Two-sided Dirac bounds for a muon bound to a uniformly charged Nd nucleus

In the continuum in three dimensions (ħ = c = 1, unit mass), the radial Dirac equations are G′ + κG/r = (1 + E − V)F and F′ − κF/r = (1 − E + V)G, with V = −0.438(3 − r²/11.56)/6.8 for r < 3.4 and −0.438/r beyond. This models a fixed nucleus with Z = 60, with rounded parameters and no other forces, and mc² is taken as 105.7 MeV. Bound the lowest level above −1 for κ = −3 (3d5/2), κ = 2 (3d3/2) and κ = −4 (4f7/2). Errors are relative to the binding energy 1 − E.

Bounds are rounded outwards (lower ones down, upper ones up). Errors come from the printed numbers.

Eliminating F shows that Q = ∫[(G′ + κG/r)²/(1 + E − V) + (1 − E + V)G²] dr vanishes on an eigenfunction. Its denominator is positive for E > −1, as V ≤ 0. Completing the square with any guess y(r) for −F/G gives Q ≥ ∫(1 + y²)(L − E)G² dr, where L = V + (1 − y² + y′ − 2κy/r)/(1 + y²). So E ≥ inf L. Since Q falls as E rises, any G with Q < 0 at a trial energy under 1 puts a level below it (Talman's minimax). Averages are taken in G². From a simple start, and with coefficients from convex optimization, each step adds the term that does best and can be rounded and proved in interval arithmetic, with near ties going to the shorter formula. A few of the others, picked by rank, are compared with it, using unrounded and uncertified optima. The tables give L at a few radii, the lower bound's error, and the time to round and prove it. Errors are measured from the middle of a validated node count's interval.

Take κ = −3 (3d5/2). As V ≥ −0.438/r, E ≥ √(1 − (0.438/3)²) ≥ 0.98928458 (0.0073%).
1. With y = 0.0733933, y′ + 6y/r = 0.4403598/r and L ≥ 0.98928456, tightest at r = ∞.
A node count gives 0.989285363 < E < 0.989285364.
step | L(8) | L(15) | L(23) | L(33) | L(50) | error | time
1 | 0.98928463 | 0.98928460 | 0.98928459 | 0.98928458 | 0.98928458 | 0.0075% | 20 ms
G = r³ e^(−0.15r) has ⟨V⟩ ≈ −0.021899171 and ⟨0.15²/(1.9892886 − V)⟩ ≈ 0.011187681, whose sum is below −0.0107114, so E ≤ 0.9892886 (0.030%). G = r^2.98 e^(−0.147r) has ⟨V⟩ ≈ −0.0216052399 and ⟨(0.02/r + 0.147)²/(1.9892856 − V)⟩ ≈ 0.0108907450, whose sum is below −0.0107144, so E ≤ 0.9892856 (0.0022%). The Schrödinger equation gives about 0.9893427, rest mass included, which these bounds exclude even without the node count.

Take κ = 2 (3d3/2).
1. With y = −2.29/r + 0.066, y′ − 4y/r = 11.45/r² − 0.264/r and L ≥ 0.98878, tightest at r ≈ 19.
2. Adding r/(25 + r²) removes 98% of the error. That gain would be 99% as large with 1/(1 + r). With y = −2.277/r + 0.0731 − 0.1914r/(25 + r²), y′ − 4y/r = 11.385/r² − 0.2924/r + 0.957(15 + r²)/(25 + r²)² and L ≥ 0.9891608, tightest at r ≈ 11 and 24.
3. Adding r/(1 + r) removes 47% of the error. That gain would be 93% as large with r e^(−0.5r). With y = −1.9/r − 0.455 − 0.0695r/(25 + r²) + 0.528695r/(1 + r), y′ − 4y/r = 9.5/r² + 1.82/r + 0.3475(15 + r²)/(25 + r²)² − 0.528695(3 + 4r)/(1 + r)² and L ≥ 0.9891648, tightest at r ≈ 13 and 29.
A node count gives 0.989169289 < E < 0.989169290.
step | L(8) | L(14) | L(22) | L(33) | L(50) | error | time
1 | 0.99187 | 0.98904 | 0.98883 | 0.98922 | 0.98972 | 3.6% | 0.1 s
2 | 0.9892015 | 0.9891656 | 0.9891612 | 0.9891676 | 0.9891946 | 0.078% | 0.4 s
3 | 0.9892084 | 0.9891651 | 0.9891654 | 0.9891650 | 0.9891678 | 0.041% | 0.4 s
G = r³ e^(−0.15r) has ⟨V⟩ ≈ −0.021899171 and ⟨(5/r − 0.15)²/(1.9891709 − V)⟩ ≈ 0.011070007, whose sum is below −0.0108291, so E ≤ 0.9891709 (0.015%). G = r^2.93 e^(−0.146r) has ⟨V⟩ ≈ −0.0218242882 and ⟨(4.93/r − 0.146)²/(1.9891695 − V)⟩ ≈ 0.0109937555, whose sum is below −0.0108305, so E ≤ 0.9891695 (0.0019%).

Take κ = −4 (4f7/2). As V ≥ −0.438/r, E ≥ √(1 − (0.438/4)²) ≥ 0.99398679568 (9.5×10⁻⁶%).
1. With y = 0.0549151 + 0.000000308913/(2 + r), y′ + 8y/r = 0.4393208/r + 0.000000308913(16 + 7r)/(r(2 + r)²) and L ≥ 0.99398679545, tightest at r ≈ 32.
A node count gives 0.9939867962 < E < 0.9939867963.
step | L(20) | L(27) | L(39) | L(55) | L(80) | error | time
1 | 0.99398679615 | 0.99398679553 | 0.99398679551 | 0.99398679578 | 0.99398679613 | 0.000013% | 0.1 s
G = r⁴ e^(−0.11r) has ⟨V⟩ ≈ −0.01204499949 and ⟨0.11²/(1.99398685 − V)⟩ ≈ 0.00603183946, whose sum is below −0.00601315, so E ≤ 0.99398685 (0.00089%). G = r^3.96 e^(−0.109r) has ⟨V⟩ ≈ −0.01205606001 and ⟨(0.04/r + 0.109)²/(1.99398682 − V)⟩ ≈ 0.00604287193, whose sum is below −0.00601318, so E ≤ 0.99398682 (0.00039%).

Without the node counts, the best bounds above put E(2) − E(−3) between −0.01277 and −0.01216 MeV, which fixes the sign of this spin–orbit splitting, and E(−4) − E(2) between 0.50918 and 0.50969 MeV.